Relaxation of a shock in a biased exclusion process with up to 4 particles a site

A particle hops from a site with a to a neighbour with b at rate u(a)v(b) times 3/4 to the right and 1/4 to the left, where u(1…4) = 1, 1, 1, 2 and v(0…3) = 3, 2, 1, 1. Detailed balance makes minus the generator similar to a symmetric H = Σhᵢ on the infinite chain. Bound Δ, the infimum of its positive spectrum over finite changes to the empty chain, the full chain and the kink that is empty on the left and full on the right.

All bounds are rounded outwards (lower ones down, upper ones up). The percentage width comes from the printed bounds, as does the percentage after “more than”, which is rounded up.

By occupations, minus the generator has these nonzero blocks on one bond:
01 10: [[3,−3], [−9,9]]/4, eigenvalues 0, 3
02 11 20: [[3,−3,0], [−6,8,−2], [0,−9,9]]/4, characteristic polynomial x(16x² − 80x + 87), eigenvalues 0, (10 − √13)/4, (10 + √13)/4
03 12 21 30: [[3,−3,0,0], [−3,5,−2,0], [0,−6,7,−1], [0,0,−9,9]]/4, eigenvalues 0, 1, 2, 3
04 13 22 31 40: [[6,−6,0,0,0], [−3,5,−2,0,0], [0,−3,4,−1,0], [0,0,−6,7,−1], [0,0,0,−18,18]]/4, characteristic polynomial x(32x⁴ − 320x³ + 1054x² − 1354x + 555), eigenvalues 0, 0.781, 1.77, 2.58, 4.87
14 23 32 41: [[4,−4,0,0], [−3,4,−1,0], [0,−3,4,−1], [0,0,−12,12]]/4, characteristic polynomial x(16x³ − 96x² + 165x − 76), eigenvalues 0, 0.740, 1.93, 3.33
24 33 42: [[2,−2,0], [−3,4,−1], [0,−6,6]]/4, eigenvalues 0, 1, 2
34 43: [[1,−1], [−3,3]]/2, eigenvalues 0, 2
The largest eigenvalue of any block is at most 49/10. The slowest blocks on two bonds are
3 particles: eigenvalues 0, 0.788, 1.47, 2.04, 2.31, …
4 particles: eigenvalues 0, 0.663, 1.30, 1.81, 2.02, …
5 particles: eigenvalues 0, 0.615, 1.17, 1.68, 1.88, …
6 particles: eigenvalues 0, 0.595, 1.17, 1.38, 1.65, …
7 particles: eigenvalues 0, 0.562, 1.12, 1.24, 1.80, …
8 particles: eigenvalues 0, 0.546, 1.05, 1.32, 1.69, …
9 particles: eigenvalues 0, 0.586, 1.17, 1.53, 2, …
244 334 343 424 433 442: [[2,−2,0,0,0,0], [−3,6,−2,−1,0,0], [0,−6,8,0,−2,0], [0,−6,0,8,−2,0], [0,0,−6,−3,10,−1], [0,0,0,0,−6,6]]/4, characteristic polynomial x(x − 2)(8x² − 24x + 13)(8x² − 40x + 39), eigenvalues 0, (6 − √10)/4, (10 − √22)/4, 2, (6 + √10)/4, …

Upper bounds. A lone particle or hole has the band w(1 − (√3/2)cos k), with w = 3 or 2, so Δ ≤ 0.2680. A kink's sector has exactly one zero mode, so by min–max the second level of any truncation is at least Δ. The configurations …00244…, …001144…, …003344…, …0010144…, …002044…, …0012344…, …004244…, …0034344… give [[5,−3,−2,0,0,0,0,0], [−6,15,0,−3,−2,−4,0,0], [−3,0,9,0,0,−3,−1,−2], [0,−9,0,19,0,0,0,0], [0,−9,0,0,18,0,0,0], [0,−3,−3,0,0,14,0,0], [0,0,−6,0,0,0,14,0], [0,0,−6,0,0,0,0,13]]/4, whose lowest level is about 0.400 and whose second is at most 1.71. A droplet, a few particles in the empty chain or holes in the full one, has no zero mode, so its first level counts. It is taken up to translation, at k = 0. Keeping more and more configurations:
sector of | configurations kept | Δ ≤ | seconds, including any abandoned larger truncations
…0044… | 5, 23, 226 | 2.01, 1.14, 0.553 | 0.6
…00144… | 7, 29, 272 | 1.88, 1.10, 0.536 | 0.7
…00244… | 8, 32, 290 | 1.71, 1.09, 0.529 | 0.7
…00344… | 7, 29, 272 | 1.83, 1.14, 0.536 | 0.6
…00200… | 3, 5, 9, 15, 31 | 1.16, 0.873, 0.773, 0.754, 0.751 | 0.03
…00300… | 6, 15, 45, 120, 496 | 1.63, 1.21, 1.05, 1.03, 1.03 | 0.8
…00400… | 7, 22, 95, 372 | 2.51, 1.70, 1.32, 1.25 | 0.8
…004100… | 12, 45, 238 | 2.67, 1.85, 1.49 | 1
…44244… | 3, 5, 9, 15, 31 | 0.806, 0.590, 0.516, 0.503, 0.501 | 0.05
…44144… | 6, 15, 45, 120, 496 | 1.24, 0.851, 0.717, 0.697, 0.695 | 0.9
…44044… | 7, 22, 95, 372 | 2.10, 1.29, 0.937, 0.868 | 1
…440344… | 12, 45, 238 | 2.25, 1.45, 1.09 | 1

Lower bounds. Let εₘ be the least nonzero level of m consecutive terms with open ends. Terms more than 1 apart commute, so their products are ≥ 0, and ‖h‖ ≤ 4.9. Squaring the block and adding its translates, as Knabe did, then gives Δ ≥ (mεₘ − 4.9)/(m − 1), which no length below makes positive. More flexibly, a semidefinite program makes Σᵢⱼhᵢhⱼ/(m − |i − j|) − γΣhᵢ/m + Y⊗1 − 1⊗Y ≥ 0 on the block, where Y acts on the excited states of m − 1 terms, within each class of strings that they connect. Over all translates Y cancels and only distant products are missing, so H² ≥ γH and Δ ≥ γ.
m | largest matrix | εₘ ≥ | particles in it | unknowns in Y | γ | seconds
2 | 19 | 0.5457 | 8 | 30 | 0.231 | 0.09
3 | 85 | 0.4419 | 11 | 813 | 0.252 | 0.9
4 | 381 | 0.3738 | 12 | – | not run | 0.6

What mattered at m = 3. Each version of that inequality is limited by a worst block state (uncertified), whose products at distance 0, 1, … add up to about the best γ, in units of its energy. With Y = 0 it has 35, 48, 17% of its energy on successive terms, whereas Y forces equal shares.
version | % of its energy in the leading parts of h, by particles n on the bond | products by distance | γ
Y = 0 | n = 7: 29, n = 6: 29, n = 5: 24, n = 4: 18 | 1.2991, −1.2529, 0.0007 | 0.0468
no products beyond distance 1 | n = 7: 42, n = 6: 16, n = 5: 14, n = 4: 13, the rest: 15 | 1.532, −1.286 | 0.245
full | n = 7: 48, n = 6: 15, n = 5: 12, n = 4: 11, the rest: 14 | 1.596, −1.346, 0.002 | 0.252

So 0.252 ≤ Δ ≤ 0.2680, a width of 6.0% of the upper bound. No kink or droplet has a positive level more than 6.0% below the lower of the lone particle's and hole's bands.